OHe⁹⁺ at a bond length of 2, lowest δ state: finding a lower bound with a short, complete proof

An electron moves around two fixed nuclei on the z axis: A, of charge 8, at z = −1, and B, of charge 2, at z = 1. Its distances are a from A and b from B. E is the lowest level with angular momentum 2 about the z axis. In atomic units, without the constant Coulomb energy between A and B,
  H = −∇²/2 + V, with V = −8/a − 2/b.
A large variational calculation gives E ≈ −4.45368 (computed), and the continuum for this symmetry starts at 0. The task is to prove a lower bound without a basis set, and to find an upper bound.

Use the prolate spheroidal coordinates λ = (a + b)/2 and μ = (a − b)/2, and let p = λ² − μ², so that λ ≥ 1, −1 ≤ μ ≤ 1 and V = 6μ/p − 10λ/p. The lowest state is unique and has no nodes beyond those that its symmetry forces, so it is χ times a function of λ and μ, where χ = (x + iy)². As ∇²χ = 0, ∇²(χf) = χΔf, where Δf = ∇²f + 2∇χ·∇f/χ. Then
  |∇λ|² = (λ² − 1)/p, |∇μ|² = (1 − μ²)/p, ∇λ·∇μ = 0, Δλ = 6λ/p, Δμ = −6μ/p.

The local energy of φ = χ exp(−S) is
  W = Hφ/φ = V + ΔS/2 − |∇S|²/2.
For any state ψ of this form, integration by parts gives ⟨ψ|H − W|ψ⟩ = ∫|∇ψ − ψ∇φ/φ|²/2 ≥ 0, so E ≥ inf W (Barta's inequality). Here S must be finite inside the region. It may have cusps, but no kink across a surface, which would add a delta function to W. To be checked by hand, the proof must be short, so allow at most 25 terms in the numerator of W minus a constant, as one fraction in λ and μ. Limits are for ε → 0⁺. Proved bounds are rounded outwards, the window comes from the printed bounds, and its percentage is rounded up.

A beam search adds simple terms to S one at a time, within that limit, with constants sized from the variational calculation. At each step it keeps up to three forms of S, judged by their gap to the computed E and the length of the numerator, and in all it tries about 45. The steps below retrace the winning form, and show in hindsight that all but the last fall short of the final bound. Each new term is compared with others that are picked afterwards, from those that do clearly worse, or from the best few of those that are too long for the search.

Start with S = αλ + βμ, for which
  W = −α²(λ² − 1)/(2p) − β²(1 − μ²)/(2p) + (3α − 10)λ/p + 3(2 − β)μ/p.
A search over simple configurations finds a few that bound inf W from above.
  At λ = 1 + ε, μ = −1 (at A), εW tends to C₁ = 3α/2 + 3β/2 − 8, which must not be negative.
  At λ = 2, μ = 1 (on the axis, 1.0 from B), W is W₁ = −α²/2 + 2α − β − 14/3.
So inf W ≤ W₁ + 2C₁/3 = −α²/2 + 3α − 10 = −11/2 − (α − 3)²/2. Whatever the coefficients, that is at most −5.5.

Some candidates for a term γf, with all the coefficients optimized (computed):
  f | terms in the numerator | best γ | inf W
  1/(3 − μ) | 17 | −6.2 | −4.48
  λ² | 7 | no gain (meaning under about 1% of what is left to gain)
  μ⁵ | 11 | no gain
  μ⁶ | 11 | −0.22 | −4.71
  ln(2 + μ) | 11 | 2.3 | −4.61
  λμ² | 11 | −0.37 | −4.71
The winning form has f = 1/(3 − μ), for which Δf = (2(1 − μ²)/(3 − μ)³ − 6μ/(3 − μ)²)/p, so that S = αλ + βμ + γ/(3 − μ).
The optimum has α ≈ 2.84, β ≈ 2.95 and γ ≈ −6.18, and gives inf W ≈ −4.478. To leave room to round the coefficients, aim for E ≥ −4.48.

Round the coefficients to fractions one at a time, optimizing the rest again. Repeat with larger denominators, and keep the shortest proof found. With S = 2.85λ + 2.95μ − 6.2/(3 − μ),
  p(V + 4.48) = 4.48λ² − 10λ + 6μ − 4.48μ²
  pΔS/2 = 8.55λ − 8.85μ + 18.6μ/(3 − μ)² − 6.2(1 − μ²)/(3 − μ)³
  p|∇S|²/2 = 4.06125(λ² − 1) + 0.5(1 − μ²)(2.95 − 6.2/(3 − μ)²)²
The variables separate, as p(W + 4.48) = F + G with
  F = 4.06125 − 1.45λ + 0.41875λ²
  G = −2.85μ − 4.48μ² + 18.6μ/(3 − μ)² − 6.2(1 − μ²)/(3 − μ)³ − 0.5(1 − μ²)(2.95 − 6.2/(3 − μ)²)²
Numerically, F is lowest near λ = 1.73, at 2.8060, and G near μ = −0.65, at −2.8040. As p > 0, it is enough to prove F ≥ 2.805 and G ≥ −2.805.
Clearing the denominators of F,
  N = 160(F − 2.805) = 201 − 232λ + 67λ²
Put λ = 1 + w, with w ≥ 0. Then
  N = 36 − 98w + 67w²
    Its terms come closest to cancelling near w = 0.73, so try simple squares, including some that are small there, and choose among them by linear programming:
    = 10(3 − 4w)²/3 + 3(2 − 3w)²/2 + w²/6
Clearing the denominators of G,
  M = 800(3 − μ)⁴(2.805 + G) = 1235 + 4μ − 4981μ² + 560μ³ + 5929μ⁴ − 1044μ⁵ − 103μ⁶
Put μ = 2v − 1, with 0 ≤ v ≤ 1. Then
  M = 2560 − 33344v + 151232v² − 252288v³ + 153664v⁴ − 13632v⁵ − 6592v⁶
    Its terms come closest to cancelling near v = 0.84, so try simple squares, including some that are small there, and choose among them by linear programming:
    = 4(20 − 129v + 126v²)² + 60(1 − v)(4 − 25v + 21v²)² + 180v²(1 − v²)(4 − 5v)² + v(1 − v)³(240 + 2767v + 3100v² + 310v³) + 16v + v² + 5v³ + 9v⁴ + 25v⁵ + 78v⁶ + 310v⁷
In the final forms, every term is a product of squares and of factors that are nonnegative in the allowed ranges, so W ≥ −4.48 everywhere, and E ≥ −4.48.

For an upper bound, try ψ = χP exp(−S), with S = αλ and P a polynomial. With the parameters optimized (computed), a constant polynomial gives −3.6673. Add up to three more terms, one at a time, for as long as each closes at least 5% of the gap to the computed E and leaves the working short.
For the first of them, 10 candidates are tried. The best, and a few of those that do clearly worse, would give:
  μ³: −3.9493
  λμ²: −3.6861
  μ: −4.1718
  μ⁴: −3.6826
Keep μ.
The other nine are tried for the next term, and are listed in the same way:
  μ²: −4.3885
  λ: −4.1718
  μ³: −4.1780
Keep μ².
The other eight are tried for the next term, and are listed in the same way:
  λ²μ²: −4.3885
  λ: −4.3885
  μ³: −4.4444
  λ²: −4.3885
Keep μ³.

Take S = 17λ/6 and P = 3 − 7μ + 11μ² − 8μ³. By the variational principle E ≤ ⟨WP² + |∇P|²/2⟩/⟨P²⟩, where ⟨X⟩ is the mean of X with weight |χ|² exp(−2S). Here
  W = V + ΔS/2 − |∇S|²/2 = (289 − 108λ + 432μ − 289λ²)/(72p)
  P² = 9 − 42μ + 115μ² − 202μ³ + 233μ⁴ − 176μ⁵ + 64μ⁶
  |∇P|²/2 = (49 − 308μ + 771μ² − 748μ³ − 244μ⁴ + 1056μ⁵ − 576μ⁶)/(2p)
The volume element times |χ|² is proportional to (1 − μ²)²(λ² − 1)²(λ² − μ²), with μ from −1 to 1 and λ from 1 to ∞. Every integrand is then a polynomial times exp(−kλ), and the integrals Aₙ of λⁿ exp(−kλ) obey Aₙ = A₀ + nAₙ₋₁/k.
With the exact means, ⟨P²⟩ ≈ 35.12067 and ⟨WP² + |∇P|²/2⟩ ≈ −156.0765, which proves E ≤ −4.4440.

Together, −4.48 ≤ E ≤ −4.4440, a window of 0.036. The continuum for this symmetry starts at 0, so the state is bound, and the window is at most 0.82% of its binding energy.